When does the well e^(−3r) (1 + e^(−r))² first bind in the s wave? Pointwise and averaged bounds

Take H = −∇² − g v(r) (ħ = 1, mass ½) in the continuum in three dimensions, with v(r) = e^(−3r) (1 + e^(−r))². Bound states with ℓ = 0 appear at g = g₁, g₂, …. Write the radial function at zero energy as f/r, and bound g₁ by iterating from f₀ = 1 − e^(−r). Compare the start 1 − e^(−2r), and the case of v multiplied by e^(−r).

Bounds are rounded outwards (lower ones down, upper ones up), and Temple's parameter ρ is rounded down. Errors and gaps come from the printed numbers.

Let h = Gf be the bounded solution of −h″ = v f with h(0) = 0. G has a positive kernel and eigenvalues 1/gⱼ, so g₁ lies between the extremes of f/Gf for any positive f (Collatz–Wielandt). Put fₙ₊₁ = Gfₙ.

v f₀ = e^(−3r) + e^(−4r) − e^(−5r) − e^(−6r)
f₁ = 127/1200 − e^(−3r)/9 − e^(−4r)/16 + e^(−5r)/25 + e^(−6r)/36
f₀/f₁ has an interior minimum just above 4.5 at r ≈ 0.11, and has its maximum 1/(127/1200) = 1200/127 ≈ 9.4488 at r = ∞. Then f₂, f₃ and f₄ are found in the same way, but not written out.

G is symmetric, so aᵢ₊ⱼ = ∫₀^∞ v fᵢ fⱼ dr depends only on i + j, and each aₖ/aₖ₊₁ is a Rayleigh quotient above g₁.
a₀ = 1/3 − 2/5 + 1/7 = 8/105 ≈ 0.07619048
a₁ = 1402993/99792000 ≈ 0.01405917, a₀/a₁ = 7603200/1402993 ≈ 5.419272
a₂ ≈ 0.0026489862, a₁/a₂ ≈ 5.307379
a₃ ≈ 0.00050079299, a₂/a₃ ≈ 5.289583
a₄ ≈ 0.000094732949, a₃/a₄ ≈ 5.286365

Temple's inequality needs a number ρ ≤ g₂. Here Tr G = ∫ r v dr = 497/1800 ≈ 0.27611, so g₁ ≤ a₁/a₂ ≤ 5.308 gives g₂ ≥ 1/(497/1800 − 1/5.308) ≥ 11.4. With ρ = 11.4, g₁ ≥ (ρaₖ₊₁ − aₖ)/(ρaₖ₊₂ − aₖ₊₁) if the numerator is positive, and k = 0 gives about 0.0840841/0.0161393. The row for fₙ gives the extremes of fₙ₋₁/fₙ, and then Temple's lower and Rayleigh's upper bound from the unrounded moments up to a₂ₙ, each pair with its relative gap.

iterate | least ratio | greatest | gap/g₁ | Temple | Rayleigh | gap/g₁
f₁ | 4.50 | 9.45 | 94% | 5.209 | 5.308 | 1.9%
f₂ | 5.06 | 5.57 | 9.6% | 5.2835 | 5.28637 | 0.054%
f₃ | 5.235 | 5.330 | 1.8% | 5.285538 | 5.285641 | 0.0019%
f₄ | 5.275 | 5.2935 | 0.35% | 5.2856091 | 5.2856130 | 0.000074%

A validated node count gives 5.28561193 < g₁ < 5.28561194, and g₂ ≈ 27.19. Measured from the middle of that interval, the last step divided the least ratio's error by 4.8 and Rayleigh's by 27. Knowing g₂ ≥ 27.1 would raise Temple's bound at f₂ to 5.285585, and cut its error from 0.040% to 0.00051%.

Starting instead from f₀ = 1 − e^(−2r):
v f₀ = e^(−3r) + 2e^(−4r) − 2e^(−6r) − e^(−7r)
f₁ = 565/3528 − e^(−3r)/9 − e^(−4r)/8 + e^(−6r)/18 + e^(−7r)/49
f₀/f₁ has an interior minimum just above 5.06 at r ≈ 0.27, and has its maximum 1/(565/3528) = 3528/565 ≈ 6.2442 at r = ∞. Then f₂ is found in the same way, but not written out.
a₀ = 1/3 + 1/2 − 1/5 − 2/3 − 1/7 + 1/4 + 1/9 = 233/1260 ≈ 0.1849206
a₁ ≈ 0.034895045, a₀/a₁ ≈ 5.299338
a₂ ≈ 0.0065993280, a₁/a₂ ≈ 5.287666
So a₁/a₂ gives g₁ ≤ 5.2877, an error of 0.040% instead of 0.42%, and f₁/f₂ lies between 5.237 and 5.375, a gap of 2.6% instead of 9.6%.

For v multiplied by e^(−r), from f₀ = 1 − e^(−r):
v f₀ = e^(−4r) + e^(−5r) − e^(−6r) − e^(−7r)
f₁ = 9581/176400 − e^(−4r)/16 − e^(−5r)/25 + e^(−6r)/36 + e^(−7r)/49
f₀/f₁ has an interior minimum just above 7.01 at r ≈ 0.067, and has its maximum 1/(9581/176400) = 176400/9581 ≈ 18.411 at r = ∞. Then f₂ is found in the same way, but not written out.
a₀ = 1/4 − 1/3 + 1/8 = 1/24 ≈ 0.04166667
a₁ ≈ 0.0047098049, a₀/a₁ ≈ 8.846793
a₂ ≈ 0.00054832847, a₁/a₂ ≈ 8.589386
a₃ ≈ 0.000064134391, a₂/a₃ ≈ 8.549679
a₄ ≈ 7.5075986×10⁻⁶, a₃/a₄ ≈ 8.542597
Tr G = 613/3600 ≈ 0.17028 and g₁ ≤ a₁/a₂ ≤ 8.59 allow ρ = 18.5. Temple's quotient at f₂ is about 0.000638158/0.0000747562, so the moments give 8.5365 ≤ g₁ ≤ 8.5426, while f₁/f₂ lies between 8.12 and 9.08. These gaps are 0.071% and 11% of the node count's g₁ ≈ 8.541.